What an optimal T2′ certificate looks like

Example 1: nitrosamine, in 6-31G*

Nitrosamine (H₂N₂O, SMILES NN=O, with its heavy atoms numbered from the left). Its nuclei are fixed at these points, in Å:
N1 0.139 −1.012 0
N2 −0.487 0.135 0
O 0.212 1.133 0
H4 1.159 −1.078 0
H5 −0.419 −1.85 0
We keep 18 electrons in 43 localized RHF/6-31G* orbitals, and freeze 6 core electrons. Filled in Hartree–Fock: 1 = pz(N1), 2 = σ(N1–N2), 3 = σ(N1–H4), 4 = σ(N1–H5), 5 = sp(N2), 6 = σ(N2–O), 7 = πz(N2–O), 8 = sp(O), 9 = p(O). Empty: 10 = σ*(N1–N2), 11 = πz*(N1–N2–O), 12 = σ*(N1–H4), 13 = σ*(N1–H5), 14 = σ*(N2–O). Outer (empty, and beyond the valence shells): 15–23 = s, px, py, pz, dxy, dyz, dz², dxz, dx²−y² on N1; 24–32 = s, px, py, pz, dxy, dyz, dz², dxz, dx²−y² on N2; 33–41 = s, px, py, pz, dxy, dyz, dz², dxz, dx²−y² on O; 42 = s on H4; 43 = s on H5.

H is the Hamiltonian in these orbitals, defined by its integrals rounded to doubles, and E₀ is its lowest singlet energy, in this finite basis and not the continuum. Energies are in millihartree, measured from the Hartree–Fock energy, rounded to −184.82113 hartree. Hartree–Fock means the solution that our iterations reach, which need not be the lowest. Bounds are proved, rounding errors included, and other numbers are only computed. The bounds are rounded outwards, and the windows between them come from the printed numbers. A solve can stop short of its optimum, usually by under 0.1 millihartree, so two solves of the same program can differ slightly.

A lower bound L comes from a semidefinite program that writes H − L as a sum of squares, plus terms that vanish at this electron number and spin. The P, Q and G conditions supply the squares O†O in which O is a sum of terms a_p a_q (P), of terms a†_p a†_q (Q), or of terms a†_p a_q and a constant (G). The T2′ condition supplies (C + u)†(C + u) + (C + v)(C + v)†, whose three-body parts cancel. Here C is a sum of cubic terms a†_p a_q a_r, and u and v are sums of single annihilators. We use the doublet part of T2′, in which C has spin ½ and is a sum of terms E_pq a_r, where E_pq = a†_p↑ a_q↑ + a†_p↓ a_q↓. The dual program minimizes the energy over one- and two-electron density matrices that give the vanishing terms a zero mean and no allowed square a negative one. No real state need have these relaxed density matrices. A square's mean is a quadratic form in its coefficients, so each condition says that this form's matrix has no negative eigenvalue. To write it, we normal-order the terms with respect to Hartree–Fock, and count distinct products of spin-orbital operators as orthonormal.

An upper bound comes from a trial state, for which we try two or more choices of orbitals and starting point, suggested by a rough solve with T2′, and keep the most promising. Apart from the bound, we compute the state's second-order perturbation correction, from a random sample of its terms if there are too many to sum. After the rough solve, each solve starts near the trial state's density matrices or from an earlier solution, so a relaxed value that hardly affects the lower bound can stay too close to the trial state's.

A selected-CI trial state of about 1 million determinants in localized orbitals gives E₀ ≤ −510.9, and second-order perturbation theory would lower its energy by 20.7. P, Q and G give E₀ ≥ −708.3, so the window between the bounds is 197.4 wide. Adding T2′ gives E₀ ≥ −539.8, a window of 28.9.

Where the energy is. The pair energy of two occupied orbitals is the mean of the terms of H that move an electron from each into the empty orbitals.
pair (a selection) | in the trial state | relaxed, with P, Q and G | relaxed, with T2′ too
1,1: pz(N1), pz(N1) | −20.2 | −27.0 | −21.4
1,2: pz(N1), σ(N1–N2) | −24.9 | −34.5 | −27.0
3,3: σ(N1–H4), σ(N1–H4) | −22.0 | −32.5 | −23.2
4,4: σ(N1–H5), σ(N1–H5) | −22.0 | −32.3 | −23.3
5,5: sp(N2), sp(N2) | −23.8 | −35.2 | −25.3
6,6: σ(N2–O), σ(N2–O) | −19.0 | −30.1 | −20.1
6,7: σ(N2–O), πz(N2–O) | −33.2 | −41.8 | −34.8
7,7: πz(N2–O), πz(N2–O) | −29.3 | −35.8 | −29.8
7,9: πz(N2–O), p(O) | −25.2 | −30.3 | −27.5

Where the slack is. The certificate isn't unique, since a conserved quantity such as N̂ times an annihilator can be moved between C and u and v. We move all of those out of C, which makes its coefficients traceless. A block's weight is the sum of its squared coefficients, its rank counts its orthogonal squares that weigh over 1 millihartree, and its slack is the mean of its squares in the trial state. The slacks add up to the window, apart from rounding. A spin multiplet of squares counts once in the rank, and in full in the weight. With T2′, the ranks can depend on how many squares our solver starts with, and need not be what the optimum requires. With P, Q and G alone:
block | rank | weight | slack
singlet P | 590 | 53000 | 29.13
triplet P | 466 | 100000 | 22.17
singlet Q | 27 | 2600 | 10.35
triplet Q | 5 | 260 | 1.22
singlet G | 308 | 81000 | 101.32
triplet G | 185 | 39000 | 33.09
With T2′:
block | rank | weight | slack
singlet P | 187 | 12000 | 0.32
triplet P | 116 | 7900 | 0.03
singlet Q | 2 | 150 | 0.07
triplet Q | 0 | under 1 | 0.00
singlet G | 27 | 6900 | 4.02
triplet G | 5 | 33 | 0.00
T2′ | 49 | 110000 | 24.38

Dressed annihilators. The Hartree–Fock state is annihilated by a_s if s is empty and by a†_s if s is filled. So call a_s the leading term of s, in u if s is empty and in v if it is filled. Let Z be the Gram matrix of the T2′ squares' coefficients, shared equally between the two spins, and let W be its block on the leading terms. Column s of Z W⁻¹ defines a square τ_s with the coefficient 1 on the leading term of s and 0 on the other leading terms. Here W is nearly singular, so in forming the τ_s we don't count the leading term of 11. With no repulsion, W could be f − μ on the empty orbitals and μ − f on the filled ones, for the Fock matrix f and a Fermi level μ. The table compares them, for the valence orbitals and one outer orbital of each type. It then gives, in thousandths, the trial state's mean of the leading term's square alone (n_s or 1 − n_s, for one spin), its mean of τ_s, and the mean of τ_s at the relaxed density matrices of P, Q and G, where a negative value is a violation. We start the solver with each W_ss near |f_ss − μ|. We stop it once the bound has settled, so a W_ss that hardly affects the bound can still be well off its optimal value.
orbital (a selection) | f_ss | W_ss | leading term alone | τ_s | τ_s, relaxed
1 pz(N1) | −510 | 222 | 25.4 | 2.45 | −16.0
2 σ(N1–N2) | −1075 | 705 | 16.8 | 1.16 | −12.3
3 σ(N1–H4) | −894 | 586 | 14.2 | 0.83 | −9.9
4 σ(N1–H5) | −903 | 597 | 13.9 | 0.83 | −9.8
5 sp(N2) | −660 | 311 | 18.0 | 1.78 | 1.8
6 σ(N2–O) | −1219 | 830 | 16.1 | 0.93 | −11.3
7 πz(N2–O) | −552 | 268 | 40.0 | 1.87 | −17.8
8 sp(O) | −941 | 566 | 11.0 | 0.83 | −8.1
9 p(O) | −508 | 167 | 15.4 | 2.28 | 18.7
10 σ*(N1–N2) | 665 | 428 | 17.2 | 1.19 | −9.7
11 πz*(N1–N2–O) | 189 | 28 | 49.7 | – | –
12 σ*(N1–H4) | 551 | 375 | 11.5 | 1.15 | −3.4
13 σ*(N1–H5) | 555 | 375 | 10.4 | 0.83 | −1.4
14 σ*(N2–O) | 748 | 490 | 16.9 | 0.96 | −8.1
15 outer s(N1) | 1469 | 1265 | 1.1 | 0.15 | −0.3
16 outer px(N1) | 1262 | 1087 | 1.2 | 0.17 | −0.3
19 outer dxy(N1) | 2484 | 2207 | 1.7 | 0.16 | −1.0
33 outer s(O) | 1940 | 1680 | 3.3 | 0.19 | −0.6
34 outer px(O) | 1317 | 1086 | 5.3 | 0.29 | −0.8
37 outer dxy(O) | 2575 | 2279 | 1.8 | 0.14 | −1.0
42 outer s(H4) | 945 | 795 | 1.0 | 0.27 | 0.0

Off the diagonal:
orbitals (a selection) | f_st | W_st
6,8 (occupied) | −316 | 273
2,5 (occupied) | −177 | 156
3,4 (occupied) | −164 | 142
2,3 (occupied) | −153 | 126
32,41 (empty) | 456 | 425
24,30 (empty) | −431 | −404
13,43 (empty) | 414 | 337
33,37 (empty) | 406 | 378

Double excitations. If the state has the amplitude t on the excitation i↑ j↓ → a↑ b↓, then to first order τ_a needs the term −t E_bj a_i and τ_i the term t E_jb a_a, in order to vanish on it. First-order perturbation theory with the diagonal of f gives t = −(ai|bj)/Δ, where Δ = f_aa + f_bb − f_ii − f_jj. The trial state's counterpart is ⟨a†_a↑ a†_b↓ a_j↓ a_i↑⟩.
i,j → a,b (a selection) | (ai|bj) | Δ | first-order t | trial state | coefficient in τ_a | in τ_i
1,1 → 11,11: pz(N1), pz(N1) → πz*(N1–N2–O), πz*(N1–N2–O) | 75 | 1398 | −0.054 | −0.061 | – | −0.082
1,1 → 18,18: pz(N1), pz(N1) → outer pz(N1), outer pz(N1) | 106 | 2864 | −0.037 | −0.037 | 0.045 | −0.020
2,1 → 10,11: σ(N1–N2), pz(N1) → σ*(N1–N2), πz*(N1–N2–O) | 88 | 2439 | −0.036 | −0.039 | 0.041 | −0.041
2,2 → 10,10: σ(N1–N2), σ(N1–N2) → σ*(N1–N2), σ*(N1–N2) | 185 | 3480 | −0.053 | −0.062 | 0.062 | −0.062
3,1 → 12,18: σ(N1–H4), pz(N1) → σ*(N1–H4), outer pz(N1) | −75 | 2877 | 0.026 | 0.024 | −0.027 | 0.022
3,3 → 12,12: σ(N1–H4), σ(N1–H4) → σ*(N1–H4), σ*(N1–H4) | 166 | 2890 | −0.057 | −0.072 | 0.066 | −0.064
4,1 → 13,18: σ(N1–H5), pz(N1) → σ*(N1–H5), outer pz(N1) | −75 | 2890 | 0.026 | 0.024 | −0.028 | 0.021
4,4 → 13,13: σ(N1–H5), σ(N1–H5) → σ*(N1–H5), σ*(N1–H5) | 167 | 2916 | −0.057 | −0.072 | 0.068 | −0.061
5,5 → 11,11: sp(N2), sp(N2) → πz*(N1–N2–O), πz*(N1–N2–O) | 61 | 1698 | −0.036 | −0.050 | – | −0.080
5,5 → 11,31: sp(N2), sp(N2) → πz*(N1–N2–O), outer dxz(N2) | 63 | 3657 | −0.017 | −0.022 | – | −0.021
5,5 → 24,25: sp(N2), sp(N2) → outer s(N2), outer px(N2) | −66 | 3766 | 0.018 | 0.022 | −0.024 | 0.014
5,5 → 25,25: sp(N2), sp(N2) → outer px(N2), outer px(N2) | 78 | 3326 | −0.023 | −0.029 | 0.031 | −0.017
6,6 → 14,14: σ(N2–O), σ(N2–O) → σ*(N2–O), σ*(N2–O) | 200 | 3934 | −0.051 | −0.058 | 0.058 | −0.059
7,6 → 11,14: πz(N2–O), σ(N2–O) → πz*(N1–N2–O), σ*(N2–O) | −135 | 2708 | 0.050 | 0.050 | – | 0.060
7,7 → 11,11: πz(N2–O), πz(N2–O) → πz*(N1–N2–O), πz*(N1–N2–O) | 151 | 1482 | −0.102 | −0.126 | – | −0.146
7,7 → 36,36: πz(N2–O), πz(N2–O) → outer pz(O), outer pz(O) | 93 | 3634 | −0.026 | −0.022 | 0.030 | −0.016
9,9 → 34,34: p(O), p(O) → outer px(O), outer px(O) | 101 | 3650 | −0.028 | −0.030 | 0.033 | −0.015

Other terms. These are the largest coefficients of E_pq a_r in some of the τ_s. Before each we give the integral (sr|pq), to which its product with a†_s contributes.

τ_6, led by σ(N2–O):
p,q,r | (sr|pq) | coefficient
6,6,6: σ(N2–O), σ(N2–O), σ(N2–O) | 917 | −0.06
9,9,14: p(O), p(O), σ*(N2–O) | −157 | 0.06
36,36,14: outer pz(O), outer pz(O), σ*(N2–O) | −119 | 0.06
14,14,6: σ*(N2–O), σ*(N2–O), σ(N2–O) | 806 | −0.06
6,14,14: σ(N2–O), σ*(N2–O), σ*(N2–O) | 200 | −0.06
39,39,14: outer dz²(O), outer dz²(O), σ*(N2–O) | −112 | 0.06
37,37,14: outer dxy(O), outer dxy(O), σ*(N2–O) | −109 | 0.06
34,34,14: outer px(O), outer px(O), σ*(N2–O) | −113 | 0.06

τ_7, led by πz(N2–O):
p,q,r | (sr|pq) | coefficient
8,8,11: sp(O), sp(O), πz*(N1–N2–O) | 190 | −0.23
39,39,11: outer dz²(O), outer dz²(O), πz*(N1–N2–O) | 146 | −0.22
40,40,11: outer dxz(O), outer dxz(O), πz*(N1–N2–O) | 136 | −0.22
36,36,11: outer pz(O), outer pz(O), πz*(N1–N2–O) | 139 | −0.21
38,38,11: outer dyz(O), outer dyz(O), πz*(N1–N2–O) | 134 | −0.21
9,9,11: p(O), p(O), πz*(N1–N2–O) | 150 | −0.20
41,41,11: outer dx²−y²(O), outer dx²−y²(O), πz*(N1–N2–O) | 113 | −0.17
37,37,11: outer dxy(O), outer dxy(O), πz*(N1–N2–O) | 114 | −0.17

τ_10, led by σ*(N1–N2):
p,q,r | (sr|pq) | coefficient
8,8,9: sp(O), sp(O), p(O) | 72 | 0.06
10,2,2: σ*(N1–N2), σ(N1–N2), σ(N1–N2) | 185 | 0.06
3,3,2: σ(N1–H4), σ(N1–H4), σ(N1–N2) | 114 | 0.06
4,4,2: σ(N1–H5), σ(N1–H5), σ(N1–N2) | 113 | 0.06
9,9,9: p(O), p(O), p(O) | 66 | 0.06
22,22,2: outer dxz(N1), outer dxz(N1), σ(N1–N2) | 114 | 0.06
2,2,10: σ(N1–N2), σ(N1–N2), σ*(N1–N2) | 750 | 0.06
1,1,2: pz(N1), pz(N1), σ(N1–N2) | 94 | 0.06

τ_14, led by σ*(N2–O):
p,q,r | (sr|pq) | coefficient
8,8,8: sp(O), sp(O), sp(O) | 64 | 0.09
8,8,6: sp(O), sp(O), σ(N2–O) | −158 | −0.06
9,9,6: p(O), p(O), σ(N2–O) | −157 | −0.06
14,6,6: σ*(N2–O), σ(N2–O), σ(N2–O) | 200 | 0.06
6,6,14: σ(N2–O), σ(N2–O), σ*(N2–O) | 806 | 0.06
11,7,6: πz*(N1–N2–O), πz(N2–O), σ(N2–O) | −135 | −0.05
5,5,6: sp(N2), sp(N2), σ(N2–O) | 127 | 0.05
41,41,6: outer dx²−y²(O), outer dx²−y²(O), σ(N2–O) | −110 | −0.05

How the squares rebuild H. The term a†_s↑ a†_p↓ a_q↓ a_r↑ has the coefficient (sr|pq) in H. The T2′ squares supply it through products of a cubic term with a single operator from u or v, which can carry any of the four indices, and through products of two cubic terms. Up to rounding, the parts in each row add up to the integral.
integral (a selection) | value | single s | single r | single p | single q | two cubic terms | P | Q and G
(1,21|15,18) | 69 | 7 | 43 | 2 | −4 | 7 | 0 | 14
(2,10|2,10) | 185 | 42 | 30 | 42 | 30 | 10 | 3 | 27
(4,43|13,43) | −70 | −17 | −14 | 1 | −25 | 1 | −17 | −1
(6,7|11,14) | −43 | −22 | −2 | −1 | −16 | 0 | 0 | −2
(6,14|6,14) | 200 | 46 | 32 | 46 | 32 | 8 | 2 | 34
(7,8|7,8) | 79 | 4 | 29 | 4 | 29 | −1 | 1 | 14
(7,8|7,39) | 68 | 3 | 7 | 0 | 44 | 3 | 0 | 11
(7,8|33,36) | 72 | 19 | 20 | 21 | 0 | 10 | 0 | 3
(7,40|8,9) | 61 | 4 | 39 | 10 | 1 | 2 | 0 | 5
(8,9|8,9) | 123 | 38 | 8 | 38 | 8 | 0 | 1 | 30
(13,43|13,43) | 101 | −4 | 4 | −4 | 4 | −4 | 103 | 2
(24,27|24,27) | 111 | 7 | 3 | 7 | 3 | 16 | 67 | 8

Example 2: hydrazine with the three bonds at N2 each 40° out of plane, in 6-31G*

The definitions and methods carry over from above, with every symbol now referring to this example.

Hydrazine (H₄N₂, SMILES NN, with its heavy atoms numbered from the left), with the three bonds at N2 each 40° out of plane. Its nuclei are fixed at these points, in Å:
N1 0.293 0.205 −0.565
N2 −0.525 −0.172 0.54
H3 1.292 0.175 −0.352
H4 0.11 −0.447 −1.322
H5 −0.101 0.655 0.95
H6 0.32 −0.616 0.903
We keep 14 electrons in 34 delocalized RHF/6-31G* orbitals, and freeze 4 core electrons. They are named by their main parts. Filled in Hartree–Fock: 1 = σ(N1–N2) + σ(N1–H3) + σ(N1–H4) + sp(N2) + σ(N2–H5) + σ(N2–H6), 2 = sp(N1) + σ(N1–H3) + σ(N1–H4) − sp(N2) − σ(N2–H5) − σ(N2–H6), 3 = σ(N1–N2) − σ(N1–H3) + σ(N1–H4) + sp(N2), 4 = sp(N1) + σ(N1–N2) + σ(N2–H5) − σ(N2–H6), 5 = σ(N1–N2) − σ(N1–H4) − σ(N2–H5), 6 = σ(N1–H3) + sp(N2), 7 = sp(N1) + σ(N2–H6). Empty: 8 = σ*(N1–N2) + σ*(N1–H3) + σ*(N1–H4) + σ*(N2–H5) + σ*(N2–H6), 9 = σ*(N1–N2) − σ*(N1–H3) + σ*(N2–H5) − σ*(N2–H6), 10 = σ*(N1–N2) − σ*(N1–H4) − σ*(N2–H5), 11 = σ*(N1–H4) − σ*(N2–H5) − σ*(N2–H6), 12 = σ*(N1–H3) − σ*(N1–H4) − σ*(N2–H6). Outer (empty, and beyond the valence shells): 13–21 = s, px, py, pz, dxy, dyz, dz², dxz, dx²−y² on N1; 22–30 = s, px, py, pz, dxy, dyz, dz², dxz, dx²−y² on N2; 31 = s on H3; 32 = s on H4; 33 = s on H5; 34 = s on H6.

Energies are in millihartree, measured from the Hartree–Fock energy, rounded to −111.09599 hartree.

A selected-CI trial state of about 500,000 determinants in localized orbitals gives E₀ ≤ −353.8, and second-order perturbation theory would lower its energy by 10.8. P, Q and G give E₀ ≥ −466.7, so the window between the bounds is 112.9 wide. Adding T2′ gives E₀ ≥ −367.2, a window of 13.4.

Where the energy is.
pair (a selection) | in the trial state | relaxed, with P, Q and G | relaxed, with T2′ too
2,5 | −14.0 | −21.0 | −15.0
3,5 | −15.2 | −19.3 | −16.3
3,6 | −13.5 | −18.5 | −14.3
3,7 | −16.2 | −19.1 | −17.5
4,5 | −16.3 | −20.5 | −17.5
4,6 | −15.9 | −18.9 | −17.0
4,7 | −15.0 | −19.9 | −15.9
5,5 | −16.6 | −21.5 | −17.4
5,6 | −18.5 | −23.5 | −20.1
5,7 | −17.8 | −22.0 | −19.3
6,6 | −14.8 | −19.4 | −15.7
7,7 | −14.1 | −17.9 | −14.9

Where the slack is. With P, Q and G alone:
block | rank | weight | slack
singlet P | 377 | 40000 | 18.33
triplet P | 300 | 75000 | 15.10
singlet Q | 18 | 1600 | 4.88
triplet Q | 1 | 6.0 | 0.01
singlet G | 193 | 56000 | 55.30
triplet G | 118 | 28000 | 19.22
With T2′:
block | rank | weight | slack
singlet P | 117 | 8800 | 0.16
triplet P | 83 | 7300 | 0.02
singlet Q | 1 | 49 | 0.02
triplet Q | 0 | under 1 | 0.00
singlet G | 16 | 3900 | 1.76
triplet G | 3 | 12 | 0.00
T2′ | 38 | 76000 | 11.37

Dressed annihilators. Here W is nearly singular, so in forming the τ_s we don't count the leading term of 8.
orbital (a selection) | f_ss | W_ss | leading term alone | τ_s | τ_s, relaxed
1 | −1309 | 1029 | 9.9 | 0.39 | −8.3
2 | −1004 | 768 | 12.5 | 0.48 | −8.5
3 | −700 | 503 | 17.0 | 0.64 | −10.0
4 | −654 | 453 | 17.8 | 0.64 | −9.5
5 | −561 | 379 | 23.6 | 0.90 | −12.0
6 | −478 | 286 | 19.0 | 0.84 | −2.8
7 | −385 | 191 | 19.2 | 0.87 | 15.5
8 | 439 | 172 | 16.2 | – | –
9 | 555 | 273 | 16.1 | 0.57 | −4.1
10 | 573 | 265 | 15.8 | 0.83 | −7.4
11 | 646 | 363 | 11.3 | 0.39 | −1.9
12 | 675 | 382 | 13.2 | 0.43 | −3.1
13 | 1590 | 1295 | 1.8 | 0.11 | −0.3
14 | 1143 | 884 | 1.7 | 0.16 | −0.5
17 | 2091 | 1762 | 2.3 | 0.12 | −1.3
31 | 985 | 742 | 1.0 | 0.15 | −0.9

Off the diagonal:
orbitals (a selection) | f_st | W_st
21,31 (empty) | 380 | 354
18,32 (empty) | 357 | 330
22,23 (empty) | 336 | 336
11,32 (empty) | 318 | 265

Double excitations.
i,j → a,b (a selection) | (ai|bj) | Δ | first-order t | trial state | coefficient in τ_a | in τ_i
1,1 → 10,10 | 63 | 3764 | −0.017 | −0.019 | 0.019 | −0.020
2,2 → 8,8 | 48 | 2886 | −0.017 | −0.019 | – | −0.018
2,2 → 11,11 | 56 | 3300 | −0.017 | −0.020 | 0.019 | −0.018
3,3 → 8,8 | 41 | 2278 | −0.018 | −0.022 | – | −0.023
3,3 → 12,12 | 83 | 2750 | −0.030 | −0.036 | 0.036 | −0.031
3,6 → 12,12 | −36 | 2528 | 0.014 | 0.017 | −0.018 | 0.014
4,4 → 9,9 | 71 | 2418 | −0.029 | −0.035 | 0.035 | −0.033
4,4 → 10,10 | 40 | 2454 | −0.016 | −0.019 | 0.023 | −0.020
5,5 → 8,8 | 54 | 2000 | −0.027 | −0.032 | – | −0.034
5,5 → 9,8 | 38 | 2116 | −0.018 | −0.022 | 0.031 | −0.022
5,5 → 9,9 | 48 | 2232 | −0.022 | −0.025 | 0.032 | −0.024
5,5 → 10,10 | 71 | 2268 | −0.031 | −0.038 | 0.049 | −0.036
6,6 → 9,9 | 42 | 2066 | −0.020 | −0.026 | 0.030 | −0.031
6,6 → 12,12 | 40 | 2306 | −0.017 | −0.021 | 0.024 | −0.021
6,6 → 23,23 | 63 | 3268 | −0.019 | −0.024 | 0.027 | −0.018
7,3 → 15,12 | 49 | 2818 | −0.017 | −0.017 | 0.020 | −0.012
7,7 → 8,8 | 24 | 1648 | −0.015 | −0.019 | – | −0.023
7,7 → 10,10 | 28 | 1916 | −0.015 | −0.019 | 0.025 | −0.025
7,7 → 12,12 | 31 | 2120 | −0.015 | −0.018 | 0.020 | −0.019
7,7 → 15,15 | 83 | 2886 | −0.029 | −0.033 | 0.036 | −0.022

Other terms.

τ_6:
p,q,r | (sr|pq) | coefficient
23,23,6 | 452 | −0.09
31,31,12 | −46 | 0.08
31,31,3 | −84 | 0.07
31,12,31 | −27 | 0.06
22,23,6 | −67 | 0.06
24,24,6 | 426 | −0.06
33,33,9 | 44 | −0.06
32,32,11 | 41 | −0.06

τ_9:
p,q,r | (sr|pq) | coefficient
26,26,5 | −75 | −0.06
30,30,5 | −74 | −0.06
33,33,6 | 44 | 0.06
29,29,5 | −80 | −0.06
28,28,5 | −80 | −0.05
1,2,5 | 43 | 0.05
27,27,5 | −75 | −0.05
21,21,5 | 31 | 0.05

τ_12:
p,q,r | (sr|pq) | coefficient
31,31,6 | −46 | −0.05
31,31,7 | 37 | 0.04
12,3,3 | 83 | 0.04
31,31,8 | 113 | 0.04
12,8,8 | 93 | 0.04
34,34,6 | −20 | −0.03
31,31,3 | 51 | 0.03
18,18,3 | −95 | −0.03

How the squares rebuild H.
integral (a selection) | value | single s | single r | single p | single q | two cubic terms | P | Q and G
(1,2|1,2) | 127 | 26 | 9 | 26 | 9 | 32 | 0 | 25
(1,2|8,11) | 80 | 22 | 12 | 3 | 8 | 28 | 0 | 6
(1,2|10,11) | −88 | −22 | −14 | −5 | −10 | −30 | 0 | −8
(3,12|3,12) | 83 | 16 | 15 | 16 | 15 | 3 | 5 | 12
(3,12|14,12) | 48 | 18 | 1 | 7 | −1 | 6 | 1 | 15
(4,7|4,7) | 102 | 20 | 9 | 20 | 9 | 32 | 1 | 13
(4,7|5,10) | 52 | 5 | 1 | 14 | 9 | 13 | 0 | 9
(7,15|7,15) | 83 | 4 | 26 | 4 | 26 | 4 | 2 | 15
(7,21|13,15) | −48 | −6 | −35 | −1 | 5 | −4 | 0 | −7
(8,12|8,12) | 93 | 6 | 13 | 6 | 13 | 27 | 23 | 5
(10,11|10,11) | 97 | 9 | 10 | 9 | 10 | 31 | 24 | 5

Example 3: hydrazine with its H3–N1–N2–H5 dihedral at 90°, in 6-31G*

The definitions and methods carry over from above, with every symbol now referring to this example.

Hydrazine (H₄N₂, SMILES NN, with its heavy atoms numbered from the left), turned about its N1–N2 bond so that the dihedral H3–N1–N2–H5 is 90° (from 81°). Its nuclei are fixed at these points, in Å:
N1 0.008 −0.713 −0.074
N2 −0.008 0.713 −0.074
H3 −0.228 −1.115 0.836
H4 0.947 −1.012 −0.321
H5 −0.947 1.012 −0.321
H6 0.228 1.115 0.836
We keep 14 electrons in 34 localized RHF/6-31G* orbitals, and freeze 4 core electrons. Filled in Hartree–Fock: 1 = sp(N1), 2 = σ(N1–N2), 3 = σ(N1–H3), 4 = σ(N1–H4), 5 = sp(N2), 6 = σ(N2–H5), 7 = σ(N2–H6). Empty: 8 = σ*(N1–N2), 9 = σ*(N1–H3), 10 = σ*(N1–H4), 11 = σ*(N2–H5), 12 = σ*(N2–H6). Outer (empty, and beyond the valence shells): 13–21 = s, px, py, pz, dxy, dyz, dz², dxz, dx²−y² on N1; 22–30 = s, px, py, pz, dxy, dyz, dz², dxz, dx²−y² on N2; 31 = s on H3; 32 = s on H4; 33 = s on H5; 34 = s on H6.

Energies are in millihartree, measured from the Hartree–Fock energy, rounded to −111.16695 hartree.

A selected-CI trial state of about 1.7 million determinants in localized orbitals gives E₀ ≤ −351.7, and second-order perturbation theory would lower its energy by 6.2. P, Q and G give E₀ ≥ −457.3, so the window between the bounds is 105.6 wide. Adding T2′ gives E₀ ≥ −360.4, a window of 8.7.

Where the energy is.
pair (a selection) | in the trial state | relaxed, with P, Q and G | relaxed, with T2′ too
1,2: sp(N1), σ(N1–N2) | −16.7 | −21.5 | −17.5
1,4: sp(N1), σ(N1–H4) | −17.4 | −21.2 | −18.3
2,2: σ(N1–N2), σ(N1–N2) | −24.9 | −34.5 | −25.5
2,4: σ(N1–N2), σ(N1–H4) | −11.5 | −15.7 | −12.1
2,7: σ(N1–N2), σ(N2–H6) | −11.5 | −15.7 | −12.1
3,3: σ(N1–H3), σ(N1–H3) | −23.2 | −31.8 | −23.8
3,4: σ(N1–H3), σ(N1–H4) | −11.9 | −15.1 | −12.5
3,5: σ(N1–H3), sp(N2) | −1.2 | −2.0 | −1.3
5,5: sp(N2), sp(N2) | −20.5 | −27.3 | −21.2
5,7: sp(N2), σ(N2–H6) | −17.3 | −21.0 | −18.1
6,6: σ(N2–H5), σ(N2–H5) | −23.1 | −31.7 | −23.6

Where the slack is. With P, Q and G alone:
block | rank | weight | slack
singlet P | 374 | 39000 | 17.60
triplet P | 299 | 75000 | 14.99
singlet Q | 18 | 1700 | 4.66
triplet Q | 1 | 1.5 | 0.00
singlet G | 192 | 56000 | 49.73
triplet G | 118 | 28000 | 18.47
With T2′:
block | rank | weight | slack
singlet P | 118 | 8900 | 0.10
triplet P | 83 | 7300 | 0.01
singlet Q | 1 | 51 | 0.02
triplet Q | 0 | under 1 | 0.00
singlet G | 16 | 3900 | 1.13
triplet G | 3 | 14 | 0.00
T2′ | 38 | 76000 | 7.33

Dressed annihilators.
orbital (a selection) | f_ss | W_ss | leading term alone | τ_s | τ_s, relaxed
1 sp(N1) | −477 | 282 | 16.3 | 0.56 | 3.8
2 σ(N1–N2) | −831 | 618 | 22.1 | 0.55 | −14.3
3 σ(N1–H3) | −803 | 619 | 15.9 | 0.37 | −7.1
4 σ(N1–H4) | −801 | 617 | 15.7 | 0.37 | −7.2
5 sp(N2) | −477 | 282 | 16.3 | 0.55 | 3.8
6 σ(N2–H5) | −801 | 617 | 15.7 | 0.37 | −7.2
7 σ(N2–H6) | −803 | 619 | 15.9 | 0.37 | −7.1
8 σ*(N1–N2) | 568 | 219 | 19.4 | 0.53 | −6.6
9 σ*(N1–H3) | 606 | 312 | 12.6 | 0.38 | −1.9
10 σ*(N1–H4) | 614 | 319 | 12.0 | 0.31 | −1.7
11 σ*(N2–H5) | 614 | 319 | 12.0 | 0.32 | −1.7
12 σ*(N2–H6) | 606 | 311 | 12.6 | 0.39 | −1.9
13 outer s(N1) | 1623 | 1307 | 1.8 | 0.07 | −0.3
14 outer px(N1) | 1116 | 834 | 3.9 | 0.11 | −0.6
17 outer dxy(N1) | 2221 | 1861 | 2.2 | 0.08 | −1.4
31 outer s(H3) | 991 | 724 | 1.0 | 0.11 | 0.0

Off the diagonal:
orbitals (a selection) | f_st | W_st
6,7 (occupied) | −170 | 150
2,6 (occupied) | −143 | 122
2,7 (occupied) | −135 | 114
1,3 (occupied) | −107 | 94
10,32 (empty) | 420 | 348
9,31 (empty) | 413 | 343
17,26 (empty) | 389 | 364
18,27 (empty) | 387 | 362

Double excitations.
i,j → a,b (a selection) | (ai|bj) | Δ | first-order t | trial state | coefficient in τ_a | in τ_i
1,1 → 10,10: sp(N1), sp(N1) → σ*(N1–H4), σ*(N1–H4) | 30 | 2182 | −0.014 | −0.018 | 0.020 | −0.022
1,1 → 21,21: sp(N1), sp(N1) → outer dx²−y²(N1), outer dx²−y²(N1) | 56 | 5976 | −0.009 | −0.011 | 0.011 | −0.009
2,1 → 8,16: σ(N1–N2), sp(N1) → σ*(N1–N2), outer pz(N1) | 44 | 3006 | −0.015 | −0.016 | 0.017 | −0.016
2,2 → 8,8: σ(N1–N2), σ(N1–N2) → σ*(N1–N2), σ*(N1–N2) | 187 | 2798 | −0.067 | −0.084 | 0.088 | −0.081
2,3 → 8,9: σ(N1–N2), σ(N1–H3) → σ*(N1–N2), σ*(N1–H3) | 55 | 2808 | −0.020 | −0.019 | 0.021 | −0.019
2,5 → 8,23: σ(N1–N2), sp(N2) → σ*(N1–N2), outer px(N2) | 43 | 2992 | −0.014 | −0.015 | 0.017 | −0.016
2,6 → 8,11: σ(N1–N2), σ(N2–H5) → σ*(N1–N2), σ*(N2–H5) | −56 | 2814 | 0.020 | 0.020 | −0.021 | 0.020
3,3 → 9,9: σ(N1–H3), σ(N1–H3) → σ*(N1–H3), σ*(N1–H3) | 171 | 2818 | −0.061 | −0.079 | 0.075 | −0.068
3,3 → 18,18: σ(N1–H3), σ(N1–H3) → outer dyz(N1), outer dyz(N1) | 62 | 6136 | −0.010 | −0.011 | 0.011 | −0.011
4,1 → 10,14: σ(N1–H4), sp(N1) → σ*(N1–H4), outer px(N1) | 38 | 3008 | −0.013 | −0.012 | 0.012 | −0.010
4,1 → 10,16: σ(N1–H4), sp(N1) → σ*(N1–H4), outer pz(N1) | 54 | 3022 | −0.018 | −0.020 | 0.021 | −0.017
4,4 → 17,17: σ(N1–H4), σ(N1–H4) → outer dxy(N1), outer dxy(N1) | 65 | 6044 | −0.011 | −0.012 | 0.012 | −0.012
4,4 → 32,32: σ(N1–H4), σ(N1–H4) → outer s(H4), outer s(H4) | 67 | 3620 | −0.019 | −0.020 | 0.020 | −0.017
5,5 → 8,8: sp(N2), sp(N2) → σ*(N1–N2), σ*(N1–N2) | 34 | 2090 | −0.016 | −0.023 | 0.025 | −0.031
5,5 → 23,23: sp(N2), sp(N2) → outer px(N2), outer px(N2) | 59 | 3186 | −0.019 | −0.022 | 0.024 | −0.016
5,5 → 25,25: sp(N2), sp(N2) → outer pz(N2), outer pz(N2) | 62 | 3214 | −0.019 | −0.024 | 0.025 | −0.017
5,5 → 29,29: sp(N2), sp(N2) → outer dxz(N2), outer dxz(N2) | 87 | 5140 | −0.017 | −0.019 | 0.020 | −0.016
6,6 → 11,11: σ(N2–H5), σ(N2–H5) → σ*(N2–H5), σ*(N2–H5) | 170 | 2830 | −0.060 | −0.078 | 0.075 | −0.066
7,5 → 12,24: σ(N2–H6), sp(N2) → σ*(N2–H6), outer py(N2) | −27 | 2939 | 0.009 | 0.011 | −0.011 | 0.009
7,5 → 12,25: σ(N2–H6), sp(N2) → σ*(N2–H6), outer pz(N2) | 40 | 3016 | −0.013 | −0.013 | 0.014 | −0.011
7,7 → 28,28: σ(N2–H6), σ(N2–H6) → outer dz²(N2), outer dz²(N2) | 72 | 6352 | −0.011 | −0.013 | 0.014 | −0.013
7,7 → 29,29: σ(N2–H6), σ(N2–H6) → outer dxz(N2), outer dxz(N2) | 61 | 5792 | −0.011 | −0.011 | 0.012 | −0.012
7,7 → 34,34: σ(N2–H6), σ(N2–H6) → outer s(H6), outer s(H6) | 68 | 3588 | −0.019 | −0.021 | 0.020 | −0.018

Other terms.

τ_2, led by σ(N1–N2):
p,q,r | (sr|pq) | coefficient
26,26,8: outer dxy(N2), outer dxy(N2), σ*(N1–N2) | −126 | 0.09
17,17,8: outer dxy(N1), outer dxy(N1), σ*(N1–N2) | 126 | −0.09
18,18,8: outer dyz(N1), outer dyz(N1), σ*(N1–N2) | 126 | −0.09
27,27,8: outer dyz(N2), outer dyz(N2), σ*(N1–N2) | −126 | 0.09
20,20,8: outer dxz(N1), outer dxz(N1), σ*(N1–N2) | 128 | −0.09
29,29,8: outer dxz(N2), outer dxz(N2), σ*(N1–N2) | −128 | 0.09
1,1,8: sp(N1), sp(N1), σ*(N1–N2) | 136 | −0.09
5,5,8: sp(N2), sp(N2), σ*(N1–N2) | −136 | 0.09

τ_3, led by σ(N1–H3):
p,q,r | (sr|pq) | coefficient
31,31,9: outer s(H3), outer s(H3), σ*(N1–H3) | −101 | 0.15
31,9,31: outer s(H3), σ*(N1–H3), outer s(H3) | −73 | 0.14
31,31,3: outer s(H3), outer s(H3), σ(N1–H3) | 510 | −0.14
9,9,3: σ*(N1–H3), σ*(N1–H3), σ(N1–H3) | 680 | −0.13
31,9,9: outer s(H3), σ*(N1–H3), σ*(N1–H3) | −25 | 0.08
3,3,3: σ(N1–H3), σ(N1–H3), σ(N1–H3) | 769 | −0.08
9,31,3: σ*(N1–H3), outer s(H3), σ(N1–H3) | 152 | −0.07
9,19,3: σ*(N1–H3), outer dz²(N1), σ(N1–H3) | 51 | −0.07

τ_10, led by σ*(N1–H4):
p,q,r | (sr|pq) | coefficient
10,4,4: σ*(N1–H4), σ(N1–H4), σ(N1–H4) | 170 | 0.07
10,10,10: σ*(N1–H4), σ*(N1–H4), σ*(N1–H4) | 662 | 0.07
4,4,10: σ(N1–H4), σ(N1–H4), σ*(N1–H4) | 682 | 0.07
10,4,10: σ*(N1–H4), σ(N1–H4), σ*(N1–H4) | 13 | −0.07
32,32,4: outer s(H4), outer s(H4), σ(N1–H4) | −100 | −0.06
21,10,10: outer dx²−y²(N1), σ*(N1–H4), σ*(N1–H4) | 42 | 0.06
32,10,32: outer s(H4), σ*(N1–H4), outer s(H4) | 98 | 0.06
32,32,10: outer s(H4), outer s(H4), σ*(N1–H4) | 511 | 0.06

How the squares rebuild H.
integral (a selection) | value | single s | single r | single p | single q | two cubic terms | P | Q and G
(1,4|20,4) | −32 | −1 | −5 | −19 | −5 | −1 | 0 | −2
(2,5|2,5) | 30 | 3 | 8 | 3 | 8 | 0 | 1 | 7
(2,8|2,8) | 187 | 48 | 22 | 48 | 22 | 17 | 3 | 27
(3,9|3,9) | 171 | 40 | 29 | 40 | 29 | 2 | 11 | 18
(3,31|9,31) | −73 | −19 | −13 | 1 | −26 | 2 | −17 | −1
(4,32|10,32) | −72 | −18 | −13 | 1 | −26 | 2 | −16 | −1
(5,6|22,25) | −33 | −7 | −16 | −4 | 0 | −5 | 0 | −1
(5,7|5,7) | 37 | 5 | 11 | 5 | 11 | −3 | 1 | 6
(5,7|22,23) | 32 | 7 | 15 | 3 | 1 | 5 | 0 | 1
(5,7|29,7) | 30 | 1 | 4 | 17 | 5 | 1 | 0 | 2
(11,33|11,33) | 98 | −2 | 3 | −2 | 3 | −7 | 104 | 0
(12,34|12,34) | 96 | −2 | 1 | −2 | 1 | −8 | 104 | 0